The best shape of cluster for the Hubbard model with exchange on the square lattice at n = 1

Spin-½ electrons move on an infinite two-dimensional lattice. The bond vectors, in the lattice basis, are (1,0), (0,1). Each site has four bonds.

  H = Σ_bonds [−t T_ij + J S_i·S_j] + Σ_sites (U/2) q_i²,

with T_ij = Σ_σ (c†_iσ c_jσ + h.c.), q_i = n_i − 1 and S_i the spin at i. Here t = 1, J = 1 and U = 5. There is n = 1 electron per site, and e is the ground-state energy per site.

Which of these clusters of six sites gives the highest lower bound on e? Sites are named by position, so 10 is the site at (1,0).
  (a) 00 01 02 10 12 20
  (b) 00 01 02 11 20 21
  (c) 02 10 11 12 13 21
  (d) 02 10 11 12 13 22
  (e) 01 02 10 11 21 22
  (f) 00 01 02 10 11 20
  (g) 00 01 02 10 11 21
  (h) 01 02 10 11 12 21
  (i) 00 01 02 10 11 12

Bounds are rounded outwards (lower ones down, upper ones up). Gaps come from the printed numbers.

Averaging a ground state over the lattice's symmetries keeps its energy and gives equivalent terms equal means. So if a cluster operator h has the same total coefficient, for each type of term, as one cell of H, then e = ⟨h⟩, which is at least the lowest level λ of h over all sectors of particle number and Sᶻ. Particle–hole symmetry makes a chemical potential unnecessary. A cluster's means refer to the lowest state of h, or to a mixture if there are several. A cell has two bonds, so with the sites numbered as listed, equal weights are:
cluster | bonds | shape | weight of a bond | of a site
(a) | 12 14 23 35 46 | path | 2/5 | 1/6
(b) | 12 23 24 46 56 | tree | 2/5 | 1/6
(c) | 14 23 34 36 45 | tree | 2/5 | 1/6
(d) | 14 23 34 45 46 | tree | 2/5 | 1/6
(e) | 12 14 34 45 56 | tree | 2/5 | 1/6
(f) | 12 14 23 25 45 46 | 4-ring, two dangling sites | 1/3 | 1/6
(g) | 12 14 23 25 45 56 | 4-ring, two dangling sites | 1/3 | 1/6
(h) | 12 14 25 34 45 46 | 4-ring, two dangling sites | 1/3 | 1/6
(i) | 12 14 23 25 36 45 56 | two 4-rings | 2/7 | 1/6

Upper bounds come from trial states. Uncorrelated sites, filled at random so as to minimize just the on-site terms, have energy 0. A Hartree–Fock state in a doubled cell (local spins up to 0.42, hardly any net spin) gives e ≤ −1.0683. Separate strips holding 7/8 of the bonds, in matrix-product states of bond dimension 120, give e ≤ −1.1293. A gap is the distance from a lower bound to −1.1293, relative to the energy 1.1293 gained over the uncorrelated sites.

N lists the particle numbers in one optimal mixture, with uncertified probabilities.
cluster | equal weights | optimized weights | gap | N | seconds
(a) | −2.4405 | −2.2148 | 96% | 6 | 0.3
(b) | −2.1548 | −1.8392 | 63% | 4 (0.038), 5 (0.007), 6 (0.911), 7 (0.007), 8 (0.037) | 0.7
(c) | −2.1036 | −1.8100 | 60% | 6 | 0.2
(d) | −2.0525 | −1.5139 | 34% | 4 (0.041), 5 (0.026), 6 (0.865), 7 (0.026), 8 (0.042) | 0.5
(e) | −2.4189 | −1.8390 | 63% | 6 | 0.7
(f) | −1.8556 | −1.6934 | 50% | 5 (0.094), 6 (0.811), 7 (0.095) | 0.3
(g) | −2.0299 | −1.7366 | 54% | 6 | 0.4
(h) | −1.8195 | −1.5120 | 34% | 6 (0.99), others (0.01) | 0.6
(i) | −1.8660 | −1.7228 | 53% | 6 | 0.3

Cluster (h) is best either way. More bonds do not settle it: (i) has 7, against 6 in (h). Reweighting helps (e) most, by 0.5799.

The weights of (a) round to
  h = −0.66 T_12 − (T_14 + T_23)/2 − 0.34(T_35 + T_46)/2 + 0.68 S_1·S_2 + (S_1·S_4 + S_2·S_3)/2 + 0.32(S_3·S_5 + S_4·S_6)/2 + 1.67(q_1² + q_2²)/2 + 0.84(q_3² + q_4²)/2 − 0.01(q_5² + q_6²)/2.
With 0, 1, 2, … electrons the lowest levels are about 2.50, 0.81, −0.77, −1.45, −2.09, −2.14, −2.215, −2.14, −2.09, −1.45, −0.77, 0.81, 2.50. The proved minimum gives e ≥ −2.2148.

The weights of (d) round to
  h = −1.49(T_14 + T_45 + T_46)/3 − 0.01 T_23 − 0.5 T_34 + 1.5(S_1·S_4 + S_4·S_5 + S_4·S_6)/3 + 0.5 S_3·S_4 − 0.17(q_1² + q_5² + q_6²)/3 − 0.03 q_3² + 2.7 q_4².
The levels are about 2.50, −0.52, −1.505, −1.513, −1.520, −1.513, −1.520, −1.513, −1.520, −1.513, −1.505, −0.52, 2.50. The proved minimum gives e ≥ −1.5197. A separate certificate, not shown, has less rounded coefficients, and its own minimum over all particle numbers gives −1.5139.

For (h), h is the sum over rows of the coefficient times the average of the operators.
operators | equal share | mean at equal shares (uncertified) | optimized coefficient, rounded
T_ij, total −2:
  T_12, T_25 | 1/3 | 0.97 | −0.02
  T_14, T_45 | 1/3 | 0.56 | −1
  T_34, T_46 | 1/3 | 0.92 | −0.98
q_i², total 2.5:
  q_1², q_5² | 1/3 | 0.15 | −0.09
  q_2² | 1/6 | 0.20 | 0.02
  q_3², q_6² | 1/3 | 0.11 | −0.12
  q_4² | 1/6 | 0.25 | 2.69
S_i·S_j, total 2:
  S_1·S_2, S_2·S_5 | 1/3 | −0.37 | −0.01
  S_1·S_4, S_4·S_5 | 1/3 | −0.20 | 1
  S_3·S_4, S_4·S_6 | 1/3 | −0.30 | 1.01
The levels are about 2.50, −0.51, −1.488, −1.511, −1.507, −1.511, −1.512, −1.511, −1.507, −1.511, −1.488, −0.51, 2.50. The proved minimum gives e ≥ −1.5120. Equal weights let ⟨T_12⟩ exceed ⟨T_14⟩ by 0.41, and the optimum brings both to about 0.73.

The gap 0.3827 of (h) splits among the terms of H by the difference of their uncertified means:
term | coefficient per site | mean in the bound | in the best trial state | part of the gap
T_ij | −2 | 0.7258 | 0.4505 | 0.551
q_i² | 2.5 | 0.1744 | 0.1108 | −0.159
S_i·S_j | 2 | −0.2481 | −0.2526 | −0.009

Two shapes can share H, each adding its own λ. Pairing (h) with (a), (b), (c), (d), (e), (f), (g) or (i) gains nothing at this precision.

Result: −1.5120 ≤ e ≤ −1.1293, a gap of 34%. The lower bound comes from cluster (h), as worked above. The best mean-field energy found, −1.0683, is too high by 0.0610 to 0.4437.

With U and J tripled, the optimized bounds become (a) −3.3035, (b) −2.8328, (c) −2.8286, (d) −2.4904, (e) −2.8390, (f) −2.7765, (g) −2.8261, (h) −2.4901 and (i) −2.8247, so the lead is unchanged.